Extinction rate of an epidemic with a latent stage

Each site of an infinite chain is empty (0) or holds a particle (exposed, E, or infectious, I). Strings of adjacent sites change as follows:
I → 0 at rate 1
E → I at rate 1
I0 → IE and 0I → EI at rate 0.25 each
E0 → 0E and 0E → E0 at rate 1 each
Bound the gap α above the empty state: the supremum of the rates at which the mean particle number decays exponentially from every finite start.

Bounds are rounded outwards (lower ones down, upper ones up). Percentages come from the printed bounds.

Let [w] count the occurrences of a pattern w, with * for any site, and let a prime denote the expected rate of change. Empty sites can be eliminated, as in [E0] = [E] − [EE] − [EI]. Then
[E]′ = −[E] + 0.5[I] − 0.25[EI] − 0.25[IE] − 0.5[II]
[I]′ = [E] − [I]
[EE]′ = −4[EE] + 2[E*E] + 0.25[E*I] + 0.75[EEI] − 2[EIE] − 0.25[EII] + 0.25[I*E] + 0.75[IEE] − 0.25[IIE]
[EI]′ = 0.25[I] + [EE] − 3.25[EI] − 0.25[II] + [E*I] − [EII] + 0.25[I*I] + 0.75[IEI] − 0.25[III]
[IE]′ = 0.25[I] + [EE] − 3.25[IE] − 0.25[II] + [I*E] + 0.25[I*I] + 0.75[IEI] − [IIE] − 0.25[III]
[II]′ = [EI] + [IE] − 2[II]

Lower bounds. These equations need not close. It is enough to find a combination F, at least a multiple of the particle number, with F′ ≤ −γF in every finite configuration; then α ≥ γ.
- F = 10[E] + 7[I] has F′ = −3[E] − 2[I] − 2.5[EI] − 2.5[IE] − 5[II]. On the configurations E, I, EE, EI, IE, II, −F′/F is 0.30, 0.29, 0.30, 0.44, 0.44, 0.64. In general −F′ − 0.28F = 0.2[E] + 0.04[I] + 2.5[EI] + 2.5[IE] + 5[II] ≥ 0, so α ≥ 0.28.
- F = 12[E] + 8[I] − [EE] − 2[EI] − 2[IE] − 3[II] = 11[E] + 5[I] + [0E] + 2[0I] + [I0] has F′ = −4[E] − 3[I] + 0.5[EI] + 0.5[IE] + [II] − 2[E*E] − 2.25[E*I] − 0.75[EEI] + 2[EIE] + 2.25[EII] − 2.25[I*E] − [I*I] − 0.75[IEE] − 3[IEI] + 2.25[IIE] + [III]. On the configurations E, I, EE, EI, IE, II, −F′/F is 0.33, 0.38, 0.35, 0.36, 0.36, 0.38. In general −F′ − 0.33F = 0.35[I] + 0.01[0I] + 0.41[EE] + 0.21[EI] + 0.2[IE] + 0.04[0E0] + 2[E0E] + 2.25[E0I] + 1.96[EEE] + 2.96[EEI] + 2.25[I0E] + [I0I] + 2.96[IEE] + 3.96[IEI] ≥ 0, so α ≥ 0.33.

Upper bounds. Ending the process once its particles span more than 2 sites only speeds the decay. The shapes E, I, EE, EI, IE, II then have the generator G = [[−1,1,0,0,0,0], [0,−1.5,0,0.25,0.25,0], [0,0,−4,1,1,0], [1,0,0,−3.25,0,1], [1,0,0,0,−3.25,1], [0,2,0,0,0,−2.5]]. The vector f = (74, 24, 23, 39, 39, 26) has −Gf = (50, 16.5, 14, 26.75, 26.75, 17) ≤ 0.688f, so α ≤ 0.688. Widths 1, 2, 3, 5, 7 with f optimized give 1.00, 0.680, 0.546, 0.440, 0.402 (the last in 2 s).

An F with F′ ≥ −γF likewise gives α ≤ γ. Linear programs over the patterns up to each length, verified in integers, give:
length | α ≥ | α ≤ | seconds
1 | 0.292 | 1.00 | 0.2
2 | 0.357 | 0.551 | 0.2
3 | 0.370 | 0.463 | 0.3
4 | 0.374 | 0.427 | 0.8
5 | 0.375 | 0.406 | 7

So 0.375 ≤ α ≤ 0.402, a width of 6.7% of the upper bound. Counts of single sites reach 73% of the upper bound.